The ground-state spin of Mn₈ as a singly bridged double cubane

All 8 sites are Mn²⁺ (s = 5/2). H = Σ J Sᵢ·Sⱼ over 13 bonds (model values, cm⁻¹):
J = 4 on 4–5
J = 2 on 1–2, 1–3, 1–4, 2–3, 2–4, 3–4, 5–6, 5–7, 5–8, 6–7, 6–8, 7–8
Without diagonalizing, which total spin from 0 to 20 has the least energy E(S)? M is the total Sᶻ.

Bounds are rounded outwards (lower ones down, upper ones up). Differences and the percentage come from the printed bounds.

Lieb–Mattis fails on the loop 1–2–3–1, with its 3 antiferromagnetic bonds. A best collinear state turns 2, 3, 5, 6 down and frustrates 1–4, 2–3, 5–6, 7–8, for an energy −175 + 2×50 = −75 and |M| = 0.

S(A) sums the spins on the sites A, and a ⊗ b → c gives the sizes of two spins and of their sum. In a coupled state Sᵢ acts as gᵢS(A) (projection theorem), with g = 1 at first. Joining A to B adds the energy K times the product S(A)·S(B), where K = Σ J gᵢgⱼ over the bonds between them:
  Align S(2,5) to 5: g = 1/2.
  Align S(4,8) to 5: g = 1/2.
  S₁ with S₃, 5/2 ⊗ 5/2 → 0: product (0 − 8.75 − 8.75)/2 = −8.75, K = 2, energy −17.5.
  S₆ with S₇, 5/2 ⊗ 5/2 → 0: product (0 − 8.75 − 8.75)/2 = −8.75, K = 2, energy −17.5.
  S(2,5) with S(4,8), 5 ⊗ 5 → 0: product (0 − 30 − 30)/2 = −30, K = 2×2×(1/2)×(1/2) + 4×(1/2)×(1/2) = 2, energy −60.
So min E ≤ −2×17.5 − 60 = −95, with S = 0. DMRG finds nothing lower, which leaves E(0) ≤ −95. Any sector with a lower bound above that is out.

Split H − 4M into solvable pieces, whose minima add up to a lower bound. M′ is a piece's own M:
  4 S₄·S₅ is least at 5/2 ⊗ 5/2 → 0: 4×(−8.75) = −35
  S(1,2,3,4)² − 4M′ is least at spin 1: 2 − 4×1 = −2; likewise S(5,6,7,8)²
The pieces' fields total 4 on every site. Subtract the squares' s(s+1) terms, 70. The sum is −35 − 2×2 − 70 = −109, so at M = S, E(S) ≥ −109 + 4S. That reaches −95 at S ≈ 3.50, and excludes S ≥ 4.

A moment bound minimizes ⟨H⟩ requiring only ⟨O†O⟩ ≥ 0 for spin polynomials O of a given degree (at degree 3, scalars and vectors on connected sites), and that S² acts as S(S+1) in the moments used. Optimality adds two facts about a sector's lowest state: ⟨[H, Sᵢ·Sⱼ×Sₖ]⟩ = 0, and ⟨[O, [H, O]]⟩ ≥ 0 for O = Σ c Sᵢ·Sⱼ. Certified bounds on E(S) (costs are for S = 0), with a dash where one wasn't run:
S | multiplets | degree 1 (5 moments, <0.1 s) ≥ | degree 2 (37, <0.1 s) ≥ | + optimality (37, <0.1 s) ≥ | + degree 3 (111, 0.4 s) ≥ | trial ≤
0 | 2666 | −105.001 | −95.501 | −95.501 | −95.501 | −95.000
1 | 7700 | −104.001 | −94.503 | −94.502 | −94.460 | −94.448
2 | 11,900 | −102.001 | −92.508 | – | – | –
3 | 14,875 | −99.001 | −89.510 | – | – | –
The spins not listed are already excluded.

Degree 1 removes none; degree 2 removes S = 1, 2 and 3. E(0) is enclosed to 0.501 cm⁻¹ (0.53% of 95). So the ground state has S = 0, as the collinear state suggests. The lowest level of another spin lies between −94.46 + 95 = 0.54 and −94.448 + 95.501 = 1.053 cm⁻¹ higher.

Uncertified, symmetrized ⟨Sᵢ·Sⱼ⟩ at S = 0 in the last relaxation (DMRG state in brackets), for one bond of each symmetry class: −3.38 (−3.75) on 1–2, −2.04 (−1.56) on 1–4, −7.64 (−7.81) on 4–5.